Temple and Schur bounds for Mn₄ as a square

All 4 sites are Mn³⁺ (s = 2). H = Σ J Sᵢ·Sⱼ over 4 bonds (model values, cm⁻¹):
J = 8 on 1–2
J = 7 on 1–4
J = 6 on 2–3, 3–4
Bound E(S), the lowest energy of total spin S, and find the ground state's spin.

Bounds are rounded outwards (lower ones down, upper ones up), and the squared elements w and the terms of Schur's sum are rounded up. Errors and differences come from the printed numbers.

With S(…) summing spins, H is H₀ = 6 S(1,3)·S(2,4) plus V = 2 S₁·S₂ + S₁·S₄. If S(1,3) and S(2,4) have spins a and b, H₀ has Kambe's levels ε = −3 a(a+1) − 3 b(b+1) + 3 S(S+1). Piece by piece,
  S₁·S(2,4) ≥ −2×(4 + 1) = −10
  S₁·S₂ ≥ −2×(2 + 1) = −6
Pairs in several pieces get their full J: 2×1 = 2 on 1–2. So V ≥ −10 − 6 = −16.

By Weyl, a sector's nth level is at least its nth ε − 16; ρ is this bound for n = 2. Its first Kambe state has ⟨H⟩ = η ≥ E, where each bond of V adds J × projection factors × the dot product of the groups it joins. V's squared elements w to other states follow from 6j symbols, and only nonzero ones are listed. Temple gives E ≥ η − Σw/(ρ − η) if η < ρ. The Schur complement gives E ≥ L if L < ρ and Σ w/(ε − 16 − L) ≤ η − L.

S = 0, 5 multiplets: (a, b) = (4, 4) at ε = −120, (3, 3) at −72, (2, 2) at −36, (1, 1) at −12, …
  η = −120 + 2×(1/2)×(1/2)×(−20) + 1×(1/2)×(1/2)×(−20) = −135, and ρ = −88.
  To (3, 3) at −72: w = (2 − 1)²×9/7 < 1.286
  Temple: E ≥ −135 − 1.286/47 ≥ −135.0274.
  Schur: L = −135.0274 works, as 1.286/47.0274 ≤ 0.02735 ≤ 0.0274.

S = 1, 12 multiplets: (a, b) = (4, 4) at ε = −114, (3, 4) at −90, (4, 3) at −90, (3, 3) at −66, …
  η = −114 + 2×(1/2)×(1/2)×(−19) + 1×(1/2)×(1/2)×(−19) = −128.25, and ρ = −106.
  To (3, 4) at −90: w = (2 + 1)²×5/16 = 2.8125
  To (4, 3) at −90: w = (2 − 1)²×5/16 = 0.3125
  To (3, 3) at −66: w = (2 − 1)²×135/112 < 1.2054
  Temple: E ≥ −128.25 − 4.3304/22.25 ≥ −128.4447.
  Schur: L = −128.4154 works, as 2.8125/22.4154 + 0.3125/22.4154 + 1.2054/46.4154 ≤ 0.125472 + 0.013942 + 0.02597 = 0.165384 ≤ 0.1654.

Diagonalization certifies −135.0238183 ≤ E(0) ≤ −135.0238182. Errors from that upper end, relative to η − E ≈ −135 + 135.0238182 = 0.0238182, with Schur and Ritz keeping the lowest Kambe states exactly:
  Weyl: ≥ −136 (4098%)
  Temple: ≥ −135.0274 (15%)
  1 state: ≥ −135.0274 (15%), ≤ −135 (100%)
  2 states: ≥ −135.0238209 (0.011%), ≤ −135.023799 (0.081%)
Second-order perturbation theory, −135 − 1.286/48 ≈ −135.0268, is too low by 13% of η − E.

For other spins Weyl gives E(2) ≥ −118 from (4, 4), E(3) ≥ −100 from (4, 4), E(4) ≥ −76 from (4, 4), and no less for the rest. So S = 0 is lowest, by between −128.4154 + 135.0238182 = 6.6084182 and −128.25 + 135.0238183 = 6.7738183 cm⁻¹.